Error bounds on the dipole moment μ_z of KBe

KBe has a bond of 3.44 Å, with z pointing from K to Be. Ĥ is the Coulomb Hamiltonian of 3 electrons in all 23 def2-SVP orbitals outside a frozen core of 20 electrons, where Hartree–Fock (ROHF) fills 7σ² 8σ¹. Its rounded integrals define a finite-basis problem, not the continuum one. Energies are in mEh, with totals counted from E(ROHF) = −613.626 Eh. The lowest spin-averaged Fock levels are 7σ −316 (85% on Be), 8σ −56 (83% on K), 9σ 29, 3π 39 (64% on Be), 10σ 70 and 4π 88 (67% on K). Percentages are uncertified weights of orbitals on atoms and, below, of vectors in excitations i → a of the ROHF determinant (only the largest are listed).

ψ is the lowest of 1134 ²A₁ states (in C₂v), and A is the dipole moment μ_z, Σqz over all charges q, about the centre of nuclear charge (in D). Operators are projected on these states. Enclose ⟨A⟩ in ψ from the means E, a and standard deviations σ, Δ of Ĥ, A in trial states φ: full configuration interaction of N electrons in n frontier orbitals, CAS(N,n). A sharp floor under the second level may be used. Bounds are rounded outwards. Widths are taken from the printed bounds; other table entries, intermediate steps and diagnostics use unrounded values.

As an exception, ratios quoted in the text come from the printed numbers. Bounds on sin θ and the margin after ± are rounded up, and the worst-case cos θ down.

The one-electron matrix of A has the rounded eigenvalues −21.51, −16.65, …, 7.72, 12.68, and the frozen electrons add 24.40. Filling the unrounded ones from either end with 2 up spins and 1 down spin gives A₋ = −35.3 ≤ A ≤ A₊ = 57.5. Shell by shell, ROHF gives 24.400 (frozen electrons) − 2×13.061 (7σ) + 2.032 (8σ) ≈ 0.31. The determinant's Δ² = 6.96² (8σ → 9σ) + 6.08² (8σ → 10σ) + 2×2.81² (7σ → 9σ) + 2.82² (7σ → 8σ) + 2×1.66² (7σ → 10σ) + 1.73² (8σ → 11σ) + … ≈ 11.0², and its σ² = 146² is 16% 7σ² → 3π², 11% 7σ² → 3π 6π and 10% 7σ² → 3π 4π. The second ²A₁ level (67% 8σ → 9σ), rounded down, is β = −6. A verified Cholesky factorization of Ĥ − β plus a rank-one term proves that only ψ lies below it (this step needs the whole matrix, and is not timed below).

Write ψ = φ cos θ + χ sin θ, with χ ⊥ φ. Any admixture of levels above β adds to the spread of φ's energy, so (Temple, Eckart) tan θ ≤ σ/(β − E), which for CAS(3,22) is 6.848/(−6 + 47.2): at worst, sin θ = 0.1640 and cos θ = 0.9864. If B ⪰ 0 has mean b in φ, Cauchy–Schwarz gives ⟨B⟩ ≥ ⟨ψ|B|φ⟩²/b ≥ (b cos θ − Δ sin θ)²/b for a positive bracket (Weinhold). Here a = −0.59 and Δ = 10.15. For B = A + 35.3 the bracket is 34.71×0.9864 − 10.15×0.1640 = 32.57, so ⟨A⟩ ≥ −35.3 + 32.57²/34.71 ≈ −4.8. For B = 57.5 − A the bracket is 58.09×0.9864 − 10.15×0.1640 = 55.64, so ⟨A⟩ ≤ 57.5 − 55.64²/58.09 ≈ 4.3. Without Δ, the bound a ± (A₊ − A₋) sin θ = −0.59 ± 15.3 is 3.4 times as wide.

The same steps for each trial state, with the milliseconds taken to find it, give:
φ | dimension | ms | E | σ | a | Δ | sin θ ≤ | lower | upper
ROHF | 1 | <0.1 | 0.0 | 146 | 0.311 | 11.0 | no bound, as E > β | – | –
CAS(3,5) | 14 | 0.3 | −10.8 | 137 | 0.60 | 10.9 | 1.000 | A₋ | A₊
CAS(3,8) | 52 | 0.5 | −23.4 | 120 | 0.43 | 10.3 | 0.990 | A₋ | A₊
CAS(3,12) | 183 | 2 | −29.9 | 104 | −0.74 | 10.5 | 0.975 | A₋ | 57.4
CAS(3,17) | 464 | 19 | −42.6 | 54.6 | −0.30 | 10.2 | 0.831 | −31.9 | 47.8
CAS(3,22) | 970 | 120 | −47.2 | 6.85 | −0.59 | 10.2 | 0.164 | −4.8 | 4.3

Every interval contains the ROHF value, 0.31, so the direction of the correlation shift is not decided. The sign of ⟨A⟩ is left open. The width at CAS(3,22) is 9.9 times 0.922, the distance from ROHF's 0.311 to the uncertified true −0.611.

Diagonalization (uncertified) gives E₀ = −47.24 and ⟨A⟩ = −0.611, and locates the slack. For some of the trial states, the table compares the bound on sin θ that an exact E₀ would allow with the true value, and then shows what the error χ is made of and how much it changes ⟨A⟩:
φ | E − E₀ | Eckart's √((E − E₀)/(β − E₀)) | true sin θ | χ | unsigned cosine of χ and (A − a)φ | linear term, sin 2θ ⟨χ, Aφ⟩ | ⟨A⟩ − a
CAS(3,22) | 0.045 | 0.034 | 0.0069 | 73% doubles | 0.18 | −0.025 | −0.025

At CAS(3,22), the bound on sin θ is 24 times the truth: it allows for an error only 41.2 above E₀, while the root-mean-square excitation is 992. For CAS(3,22), (A − a)φ is 91% singles and χ mainly doubles, and taking the two as parallel overstates the linear term 5.6-fold.

With CAS(3,22)'s sin θ ≤ 0.164, other observables are bounded too:
observable | range | ROHF | a | Δ | lower | upper
kinetic energy, ½Σp² over the 3 active electrons (in Eh) | [0.14, 4.44] | 1.51 | 1.53 | 0.741 | 1.26 | 1.85
quadrupole moment Θ_zz, ½Σq(3z² − r²) over all charges q, about the centre of nuclear charge (in ea₀²) | [−128, 96] | −2 | −2 | 27.6 | −15 | 10

Varying K–Be, with new orbitals, CAS(3,22) gives:
K–Be | β − E | σ | sin θ ≤ | range | a | Δ | lower | upper
3.00 Å | 38 | 7.01 | 0.180 | [−32.8, 53.6] | −0.7 | 10.0 | −5.2 | 4.5
3.44 Å | 41 | 6.85 | 0.164 | [−35.3, 57.5] | −0.6 | 10.2 | −4.8 | 4.3
4.00 Å | 47 | 6.58 | 0.139 | [−38, 63] | −0.2 | 10.0 | −3.6 | 3.8
4.60 Å | 53 | 3.57 | 0.0671 | [−41, 69] | −0.002 | 9.75 | −1.5 | 1.7
5.50 Å | 59 | 3.54 | 0.0603 | [−45, 77] | −4×10⁻⁵ | 9.50 | −1.3 | 1.5